# A lower bound for every wave function made of electron pairs in fixed orbitals: one C–C σ bond and one C–S σ bond of the molecule CC1CS1

The molecule C₃H₆S (SMILES CC1CS1, with its heavy atoms numbered from the left). Bond lengths in Å: C2–C3 1.48; C2–S 1.81. We keep 4 electrons in 4 localized RHF/6-31G orbitals, and freeze the other 36. Filled in the mean field: 1 = σ(C2–C3), 2 = σ(C2–S). Empty: 3 = σ*(C2–S), 4 = σ*(C2–C3).

H = Σ h_pq E_pq + ½ Σ (pq|rs) (E_pq E_rs − δ_qr E_ps), where E_pq = a†_p↑ a_q↑ + a†_p↓ a_q↓. It is defined by these rounded integrals, in units of 5 millihartree, with h_pq = h_qp and (pq|rs) = (qp|rs) = (rs|pq). Any others are zero.
h11 = −439, h22 = −379, h33 = −267, h44 = −252, h12 = −43, h13 = −11, h14 = −22, h23 = −41, h24 = −8, h34 = −4
(11|11) = 136, (11|22) = 76, (11|33) = 81, (11|44) = 125, (22|22) = 106, (22|33) = 97, (22|44) = 77, (33|33) = 99, (33|44) = 83, (44|44) = 124
(12|12) = 3, (13|13) = 3, (14|14) = 31, (23|23) = 26, (24|24) = 3, (34|34) = 4
(11|12) = 5, (11|13) = 4, (11|23) = 19, (11|24) = 2, (11|34) = 3, (22|12) = 5, (22|13) = 4, (22|14) = 12, (22|23) = 6, (22|24) = 4, (22|34) = 3, (33|12) = 4, (33|13) = 3, (33|14) = 16, (33|23) = 12, (33|24) = 3, (33|34) = 3, (44|12) = 4, (44|13) = 3, (44|14) = 1, (44|23) = 21, (44|24) = 1, (44|34) = 3
(12|13) = 3, (12|24) = 2, (12|34) = 3, (13|24) = 3, (13|34) = 3, (14|23) = 11, (23|34) = 1, (24|34) = 3

Proved bounds are rounded outwards, the gaps between them come from the printed numbers, and a number after “at most” is rounded up. Means, estimates and other approximate numbers below are rounded one at a time, so a list of them can miss its exact total in the last digit, and one that shows as zero may just be small.

Let E be the lowest energy of 4 electrons among states in which each of these orbitals is either empty or doubly occupied (seniority zero). They include perfect pairing, the antisymmetrized geminal power and pair coupled cluster in these orbitals, so a lower bound on E limits the expectation value of H in any of those wave functions.

## Pairs as hard-core bosons

Let b_p = a_p↓ a_p↑ and N_p = b_p†b_p, which is 0 or 1. The b of different orbitals commute, and b_p b_p† = 1 − N_p. On these states
H = Σ_p (2 h_pp + (pp|pp)) N_p + Σ_{p<q} (4 (pp|qq) − 2 K_pq) N_p N_q + Σ_{p<q} K_pq (b_p†b_q + b_q†b_p),
with K_pq = (pq|pq). Count departures from the mean-field state Φ by x_i = 1 − N_i for its filled orbitals and x_a = N_a for its empty ones. Then the first two sums are
D = −1096 + 444 x1 + 354 x2 + 219 x3 + 360 x4 + 298 x1x2 − 318 x1x3 − 438 x1x4 − 336 x2x3 − 302 x2x4 + 324 x3x4

## A trial state

Moving a pair from i to a raises D by some Δ. If that were the only excitation, it would have the amplitude −t, with t = K/(Δ/2 + √(Δ²/4 + K²)), and would lower the energy by K t. These are the main ones.

| i → a | K | Δ | t | K t |
| --- | --- | --- | --- | --- |
| 1 → 3 | 3 | 345 | 0.009 | 0.03 |
| 1 → 4 | 31 | 366 | 0.0841 | 2.61 |
| 2 → 3 | 26 | 237 | 0.1084 | 2.82 |
| 2 → 4 | 3 | 412 | 0.007 | 0.02 |

Tuning the amplitudes numerically for the lowest energy gives
ψ = exp(−0.01 b3†b1 − 0.08 b4†b1 − 0.11 b3†b2 − 0.01 b4†b2) Φ.
Summing exactly over its 6 configurations gives ⟨x⟩ ≈ (0.006, 0.012, 0.012, 0.006). D has the mean −1090.76 and the hops −10.67, both rounded up, so E ≤ −1101.43.

## A nearly linear bound on D

The squares will need a positive multiple of each x, so first get rid of most of D's products. They are large, but they are nearly those of the square of the total charge. With y_i = −x_i and y_a = x_a, the sum Σ y is zero, so we may subtract (Σ λ_p y_p)(Σ y). That takes λ_p + λ_q from the coefficient of each y_p y_q, and λ_p from that of x_p, as x² = x. If every y_p y_q had the same coefficient, taking each λ to be half of it would remove them all. In general we tune the λ numerically for the best final bound, together with the bounds on the products that remain. That tuning allows the square of any combination of the b, or of the b†, and not only the simpler squares in the next section. Tuning the λ, with general squares and nothing rounded, reaches a lower bound of about −1101.46 (computed, not proved). With
λ = (178, 120, 141, 183),
D = −1096 + 266 x1 + 234 x2 + 78 x3 + 177 x4 + x1x3 − 77 x1x4 − 75 x2x3 + x2x4
Keep each positive product k_ia x_i x_a whose filled and empty orbitals are joined by a hop, and drop the other positive products. Bound each negative one by its own x, using x_p (1 − x_q) ≥ 0:
−77 x1x4 ≥ −21 x1 − 56 x4, −75 x2x3 ≥ −55 x2 − 20 x3
That leaves
D ≥ −1096 + 245 x1 + 179 x2 + 58 x3 + 121 x4 + x1x3 + x2x4

## Squares that vanish to first order

To first order in its amplitudes, a state like ψ is annihilated by B_i = b_i† + Σ_a t_ia b_a† and by B_a = b_a + Σ_i t_ia b_i. Subtract Σ z_p B_p†B_p from H. Subtract the square of b_i†b_a + t_ia too, with the weight k_ia, which uses up a kept product and costs k_ia t_ia². That removes the hop between i and a exactly if t_ia = K_ia/(z_i + z_a + k_ia). The squares of the B also contain z_p x_p + r_p (1 − x_p), where r_p = Σ_q z_q t_pq², which we round up, and the r are what lowers the bound. A hop c between two filled or two empty orbitals becomes a square when |c| (x_p + x_q) is added, so that is taken from the x too. The z should be as large as all this allows. Subtracting μ Σ y trades the filled orbitals' coefficients against the empty ones'. The numerically tuned value μ = −61 leaves room for
z = (182.5, 116.7, 116.7, 179.6)
B1 = b1† + (3/300.2) b3† + (31/362.1) b4†
B2 = b2† + (26/233.4) b3† + (3/297.3) b4†
B3 = b3 + (3/300.2) b1 + (26/233.4) b2
B4 = b4 + (31/362.1) b1 + (3/297.3) b2

The squares' cross terms also change the hops between two filled or two empty orbitals, to c = K_pq − Σ_s z_s t_ps t_qs. The table below adds up their unrounded sizes for each orbital, and rounds up. The c are about
2.71 for 1–2, 3.71 for 3–4

| orbital | coefficient of x, with μ | z | r | sizes of its leftover hops | what is left |
| --- | --- | --- | --- | --- | --- |
| 1 | 184 | 182.5 | 1.329 | 2.72 | 0.109 |
| 2 | 118 | 116.7 | 1.467 | 2.72 | 0.047 |
| 3 | 119 | 116.7 | 1.467 | 3.72 | 0.047 |
| 4 | 182 | 179.6 | 1.35 | 3.72 | 0.03 |

No leftover is negative. The terms k t² add up to at most 0.001. Hence E ≥ −1096 − 1.329 − 1.467 − 1.467 − 1.35 − 0.001 = −1101.614.

The lower bound is at most 0.19 below the upper bound. Evaluating each nonnegative part in ψ shows where that slack lies.

| part | slack |
| --- | --- |
| the squares for the filled orbitals | 0.01 |
| the squares for the empty orbitals | 0.01 |
| the squares for the leftover hops | 0.14 |
| the squares of the b_i†b_a + t | 0.00 |
| the products that were dropped or bounded | 0.01 |
| the leftover terms in x, and rounding | 0.01 |
| rounding of the total and of the rows above | 0.01 |

## Putting the other hops to work

A hop K between two filled or two empty orbitals was paid for by the plain square of b_p + b_q or its adjoint, which doesn't vanish on ψ. Use the square of B_p + B_q instead. It pays for part of the main hops as well, and should win back up to about K Σ_s (t_ps + t_qs)².

| hop | K | estimated gain |
| --- | --- | --- |
| 1–2 | 3 | 0.07 |
| 3–4 | 4 | 0.10 |

Do this for 1–2 and 3–4. So subtract Σ Z_pq B_p†B_q, where the matrix Z has z on its diagonal and these K off it, and is positive definite. The amplitudes must now solve Σ_j Z_ij t_ja + Σ_b t_ib Z_ba + k_ia t_ia = K_ia, and r_p = Σ t_pq Z_qs t_sp. With μ = −61, take
z = (185, 119.1, 120.1, 183)
B1 = b1† + 0.0076 b3† + 0.0841 b4†
B2 = b2† + 0.1085 b3† + 0.0076 b4†
B3 = b3 + 0.0076 b1 + 0.1085 b2
B4 = b4 + 0.0841 b1 + 0.0076 b2

The squares' cross terms also change the hops between two filled or two empty orbitals, to c = K_pq − Z_pq − Σ t_ps Z_su t_uq. The table below adds up their unrounded sizes for each orbital, and rounds up. The c are about
−0.25 for 1–2, −0.24 for 3–4

| orbital | coefficient of x, with μ | z | r | sizes of its leftover hops | what is left |
| --- | --- | --- | --- | --- | --- |
| 1 | 184 | 185 | 1.307 | 0.26 | 0.047 |
| 2 | 118 | 119.1 | 1.432 | 0.26 | 0.072 |
| 3 | 119 | 120.1 | 1.418 | 0.25 | 0.068 |
| 4 | 182 | 183 | 1.32 | 0.25 | 0.07 |

No leftover is negative. Rounding the amplitudes leaves hops between filled and empty orbitals whose sizes add up to at most 0.031. The terms k t² add up to at most 0.001. Hence E ≥ −1096 − 1.307 − 1.432 − 1.418 − 1.32 − 0.031 − 0.001 = −1101.509.

The lower bound is at most 0.08 below the upper bound. Evaluating each nonnegative part in ψ shows where that slack lies.

| part | slack |
| --- | --- |
| the squares for the filled orbitals | 0.01 |
| the squares for the empty orbitals | 0.01 |
| the squares for the leftover hops | 0.01 |
| the squares of the b_i†b_a + t | 0.00 |
| the products that were dropped or bounded | 0.01 |
| the leftover terms in x, and rounding | 0.04 |

## Testing a natural-orbital functional

Piris's functional PNOF7 prescribes the means of x_p x_q and b_p†b_q directly, without a wave function. Pair the orbitals as 1–4 and 2–3, and let φ_p = √(⟨x_p⟩(1 − ⟨x_p⟩)). The two orbitals of a pair are excited together, with ⟨b_i†b_a⟩ = −φ_i. Orbitals of different pairs are excited independently, and yet have ⟨b_p†b_q⟩ = −φ_p φ_q. With ⟨x⟩ = 0.008 and 0.013 for the pairs, which is near its minimum, and 0 for any other orbital, its energy is about −1101.67. That is below the bound, so no paired state has these means, and some part of the proof must be negative for them.

| part | value for PNOF7 |
| --- | --- |
| the squares for the filled orbitals | −0.10 |
| the squares for the empty orbitals | −0.12 |
| the squares for the leftover hops | 0.02 |
| the squares of the b_i†b_a + t | 0.00 |
| the products that were dropped or bounded | 0.00 |
| the leftover terms in x, and rounding | 0.04 |

## Is the true ground state paired?

Now allow any state, and let E′ be the lowest energy of all. Diagonalizing numerically gives E′ ≈ −1102.502. That is below the lower bound on E, which suggests that the answer is no, but isn't a proof.

H is small enough to diagonalize numerically, so we use the ground state and its energy to choose a short trial state, allowing up to six configurations and 20 determinants in all. For an upper bound, mix these configurations, where |2200⟩ means a†_1↑ a†_1↓ a†_2↑ a†_2↓ acting on the vacuum, and so on:
φ1 = |2200⟩
φ2 = |2020⟩
φ3 = |0202⟩
φ4 = |↑↑↓↓⟩ − 2|↑↓↑↓⟩ + |↑↓↓↑⟩ + |↓↑↑↓⟩ − 2|↓↑↓↑⟩ + |↓↓↑↑⟩
The determinant |2200⟩ has the energy −2·439 − 2·379 + 136 + 106 + 4·76 − 2·3 = −1096. By the Slater–Condon rules, the lower triangle of ⟨φi|H + 1096|φj⟩ is
φ1: 0
φ2: 26, 237
φ3: 31, 0, 366
φ4: 66, 48, 48, 3888
Take ψ′ = 100 φ1 − 10 φ2 − 8 φ3 − φ4. Then ⟨ψ′|H + 1096|ψ′⟩ = −62060 and ⟨ψ′|ψ′⟩ = 10176, so E′ ≤ −1096 − 62060/10176 ≤ −1102.09.

That is below the bound on E, so every paired wave function in these orbitals misses the true energy by at least 0.58.

## Result

So, rounding outwards, −1101.51 ≤ E ≤ −1101.43 is proved for this Hamiltonian. The window is 0.08 wide (about 0.40 millihartree), against the 5.43 by which the upper bound lies below the mean-field determinant. Diagonalizing in floating point gives E ≈ −1101.45, which isn't part of the proof.

# The same method for 6 electrons in 6 orbitals of the molecule NC1=BO1 with its N–C bond stretched to 2.90 Å

The molecule CH₂BNO (SMILES NC1=BO1), with its N–C bond stretched from 1.31 to 2.90 Å. Bond lengths in Å: C–O 1.29. We keep 6 electrons in 6 localized RHF/6-31G orbitals, and freeze the other 22. Filled in the mean field: 1 = π(C–O), 2 = σ(N–C), 3 = s(B). Empty: 4 = σ*(N–C), 5 = π*(C–O), 6 = p(B). Only h_pp and the Coulomb and exchange integrals are kept, as no others matter below.

H = Σ h_pq E_pq + ½ Σ (pq|rs) (E_pq E_rs − δ_qr E_ps), where E_pq = a†_p↑ a_q↑ + a†_p↓ a_q↓. It is defined by these rounded integrals, in millihartree, with h_pq = h_qp and (pq|rs) = (qp|rs) = (rs|pq). Any others are zero.
h11 = −2352, h22 = −1790, h33 = −1854, h44 = −1556, h55 = −1903, h66 = −1788
(11|11) = 609, (11|22) = 266, (11|33) = 272, (11|44) = 287, (11|55) = 454, (11|66) = 348, (22|22) = 372, (22|33) = 230, (22|44) = 391, (22|55) = 342, (22|66) = 242, (33|33) = 483, (33|44) = 213, (33|55) = 256, (33|66) = 438, (44|44) = 450, (44|55) = 374, (44|66) = 224, (55|55) = 571, (55|66) = 304, (66|66) = 478
(12|12) = 4, (13|13) = 5, (14|14) = 4, (15|15) = 110, (16|16) = 46, (23|23) = 21, (24|24) = 158, (25|25) = 11, (26|26) = 6, (34|34) = 28, (35|35) = 2, (36|36) = 82, (45|45) = 16, (46|46) = 5, (56|56) = 14

Let E be the lowest energy of 6 electrons among states in which each of these orbitals is either empty or doubly occupied (seniority zero).

## Pairs as hard-core bosons

On these states
H = Σ_p (2 h_pp + (pp|pp)) N_p + Σ_{p<q} (4 (pp|qq) − 2 K_pq) N_p N_q + Σ_{p<q} K_pq (b_p†b_q + b_q†b_p),
with K_pq = (pq|pq). Count departures from the mean-field state Φ by x_i = 1 − N_i for its filled orbitals and x_a = N_a for its empty ones. Then the first two sums are
D = −7516 + 1961 x1 + 1274 x2 + 1269 x3 + 522 x4 + 727 x5 + 746 x6 + 1056 x1x2 + 1078 x1x3 − 1140 x1x4 − 1596 x1x5 − 1300 x1x6 + 878 x2x3 − 1248 x2x4 − 1346 x2x5 − 956 x2x6 − 796 x3x4 − 1020 x3x5 − 1588 x3x6 + 1464 x4x5 + 886 x4x6 + 1188 x5x6

## A trial state

| i → a | K | Δ | t | K t |
| --- | --- | --- | --- | --- |
| 1 → 4 | 4 | 1343 | 0.003 | 0.0 |
| 1 → 5 | 110 | 1092 | 0.100 | 11.0 |
| 1 → 6 | 46 | 1407 | 0.033 | 1.5 |
| 2 → 4 | 158 | 548 | 0.268 | 42.3 |
| 2 → 5 | 11 | 655 | 0.017 | 0.2 |
| 2 → 6 | 6 | 1064 | 0.006 | 0.0 |
| 3 → 4 | 28 | 995 | 0.028 | 0.8 |
| 3 → 5 | 2 | 976 | 0.002 | 0.0 |
| 3 → 6 | 82 | 427 | 0.185 | 15.2 |

Tuning the amplitudes numerically for the lowest energy gives
ψ = exp(−0.1 b5†b1 − 0.03 b6†b1 − 0.27 b4†b2 − 0.01 b5†b2 − 0.02 b4†b3 − 0.18 b6†b3) Φ.
Summing exactly over its 17 configurations gives ⟨x⟩ ≈ (0.011, 0.068, 0.032, 0.068, 0.010, 0.032). D has the mean −7452.9 and the hops −133.2, both rounded up, so E ≤ −7586.1.

## A nearly linear bound on D

With y_i = −x_i and y_a = x_a, the sum Σ y is zero, so we may subtract (Σ λ_p y_p)(Σ y). Tuning the λ, with general squares and nothing rounded, reaches a lower bound of about −7593.7 (computed, not proved). With
λ = (705, 505, 373, 435, 841, 451),
D = −7516 + 1256 x1 + 769 x2 + 896 x3 + 87 x4 − 114 x5 + 295 x6 − 154 x1x2 − 50 x1x5 − 144 x1x6 − 308 x2x4 + 12 x3x4 + 194 x3x5 − 764 x3x6 + 188 x4x5 − 104 x5x6
Keep each positive product k_ia x_i x_a whose filled and empty orbitals are joined by a hop, and drop the other positive products. Bound each negative one by its own x, using x_p (1 − x_q) ≥ 0:
−154 x1x2 ≥ −154 x1, −50 x1x5 ≥ −50 x5, −144 x1x6 ≥ −144 x1, −308 x2x4 ≥ −308 x2, −764 x3x6 ≥ −440 x3 − 324 x6, −104 x5x6 ≥ −104 x5
That leaves
D ≥ −7516 + 958 x1 + 461 x2 + 456 x3 + 87 x4 − 268 x5 − 29 x6 + 12 x3x4 + 194 x3x5

## Squares that vanish to first order

Subtract Σ z_p B_p†B_p from H. Subtract the square of b_i†b_a + t_ia too, with the weight k_ia, which uses up a kept product and costs k_ia t_ia². That removes the hop between i and a exactly if t_ia = K_ia/(z_i + z_a + k_ia). The numerically tuned value μ = −365 leaves room for
z = (591, 115, 89, 443, 89, 328)
B1 = b1† + (4/1034) b4† + (110/680) b5† + (46/919) b6†
B2 = b2† + (158/558) b4† + (11/204) b5† + (6/443) b6†
B3 = b3† + (28/544) b4† + (2/372) b5† + (82/417) b6†
B4 = b4 + (4/1034) b1 + (158/558) b2 + (28/544) b3
B5 = b5 + (110/680) b1 + (11/204) b2 + (2/372) b3
B6 = b6 + (46/919) b1 + (6/443) b2 + (82/417) b3

The squares' cross terms also change the hops between two filled or two empty orbitals, to c = K_pq − Σ_s z_s t_ps t_qs. The table below adds up their unrounded sizes for each orbital, and rounds up. The c are about
2.5 for 1–2, 1.6 for 1–3, 13.6 for 2–3, 13.8 for 4–5, 3.5 for 4–6, 9.0 for 5–6

| orbital | coefficient of x, with μ | z | r | sizes of its leftover hops | what is left |
| --- | --- | --- | --- | --- | --- |
| 1 | 593 | 591 | 3.16 | 4.2 | 0.96 |
| 2 | 96 | 115 | 35.84 | 16.2 | 0.64 |
| 3 | 91 | 89 | 13.86 | 15.3 | 0.56 |
| 4 | 452 | 443 | 9.47 | 17.4 | 1.07 |
| 5 | 97 | 89 | 15.81 | 22.9 | 0.91 |
| 6 | 336 | 328 | 4.95 | 12.6 | 0.35 |

No leftover is negative. The terms k t² add up to at most 0.04. Hence E ≥ −7516 − 3.16 − 35.84 − 13.86 − 9.47 − 15.81 − 4.95 − 0.04 = −7599.13.

The lower bound is at most 13.1 below the upper bound.

| part | slack |
| --- | --- |
| the squares for the filled orbitals | 2.9 |
| the squares for the empty orbitals | 1.5 |
| the squares for the leftover hops | 3.7 |
| the squares of the b_i†b_a + t | 0.1 |
| the products that were dropped or bounded | 4.5 |
| the leftover terms in x, and rounding | 0.2 |
| rounding of the total and of the rows above | 0.2 |

## Putting the other hops to work

A hop K between two filled or two empty orbitals was paid for by the plain square of b_p + b_q or its adjoint, which doesn't vanish on ψ. Use the square of B_p + B_q instead.

| hop | K | estimated gain |
| --- | --- | --- |
| 1–2 | 4 | 0.5 |
| 1–3 | 5 | 0.5 |
| 2–3 | 21 | 3.4 |
| 4–5 | 16 | 2.3 |
| 4–6 | 5 | 0.8 |
| 5–6 | 14 | 1.3 |

Do this for 1–2, 1–3, 2–3, 4–5, 4–6 and 5–6. So subtract Σ Z_pq B_p†B_q, where the matrix Z has z on its diagonal and these K off it, and is positive definite. The amplitudes must now solve Σ_j Z_ij t_ja + Σ_b t_ib Z_ba + k_ia t_ia = K_ia, and r_p = Σ t_pq Z_qs t_sp. With μ = −361, take
z = (595, 126, 99, 454, 101, 330)
B1 = b1† + 0.157 b5† + 0.0463 b6†
B2 = b2† + 0.2703 b4† + 0.0272 b5† + 0.0002 b6†
B3 = b3† + 0.038 b4† − 0.0067 b5† + 0.1904 b6†
B4 = b4 + 0.2703 b2 + 0.038 b3
B5 = b5 + 0.157 b1 + 0.0272 b2 − 0.0067 b3
B6 = b6 + 0.0463 b1 + 0.0002 b2 + 0.1904 b3

The squares' cross terms also change the hops between two filled or two empty orbitals, to c = K_pq − Z_pq − Σ t_ps Z_su t_uq. The table below adds up their unrounded sizes for each orbital, and rounds up. The c are about
−1.2 for 1–2, −3.3 for 1–3, −5.0 for 2–3, −1.1 for 4–5, −1.9 for 4–6, −4.5 for 5–6

| orbital | coefficient of x, with μ | z | r | sizes of its leftover hops | what is left |
| --- | --- | --- | --- | --- | --- |
| 1 | 597 | 595 | 3.41 | 4.6 | 0.81 |
| 2 | 100 | 126 | 33.49 | 6.2 | 1.29 |
| 3 | 95 | 99 | 12.66 | 8.3 | 0.36 |
| 4 | 448 | 454 | 9.79 | 3 | 0.79 |
| 5 | 93 | 101 | 14.78 | 5.6 | 1.18 |
| 6 | 332 | 330 | 4.96 | 6.4 | 0.56 |

No leftover is negative. Rounding the amplitudes leaves hops between filled and empty orbitals whose sizes add up to at most 0.1. The terms k t² add up to at most 0.03. Hence E ≥ −7516 − 3.41 − 33.49 − 12.66 − 9.79 − 14.78 − 4.96 − 0.1 − 0.03 = −7595.22.

The lower bound is at most 9.2 below the upper bound.

| part | slack |
| --- | --- |
| the squares for the filled orbitals | 2.2 |
| the squares for the empty orbitals | 0.8 |
| the squares for the leftover hops | 1.1 |
| the squares of the b_i†b_a + t | 0.1 |
| the products that were dropped or bounded | 4.5 |
| the leftover terms in x, and rounding | 0.4 |
| rounding of the total and of the rows above | 0.1 |

## Testing a natural-orbital functional

Piris's functional PNOF7 prescribes the means of x_p x_q and b_p†b_q directly, without a wave function. Pair the orbitals as 1–5, 2–4 and 3–6, and let φ_p = √(⟨x_p⟩(1 − ⟨x_p⟩)). With ⟨x⟩ = 0.014, 0.079 and 0.052 for the pairs, which is near its minimum, and 0 for any other orbital, its energy is about −7595.6. That is below the bound, so no paired state has these means, and some part of the proof must be negative for them.

| part | value for PNOF7 |
| --- | --- |
| the squares for the filled orbitals | −4.6 |
| the squares for the empty orbitals | −4.9 |
| the squares for the leftover hops | 3.0 |
| the squares of the b_i†b_a + t | 0.2 |
| the products that were dropped or bounded | 5.5 |
| the leftover terms in x, and rounding | 0.4 |

## Result

So, rounding outwards, −7595.3 ≤ E ≤ −7586.1 is proved for this Hamiltonian. The window is 9.2 millihartree wide, against the 70.1 by which the upper bound lies below the mean-field determinant. Diagonalizing in floating point gives E ≈ −7586.2, which isn't part of the proof.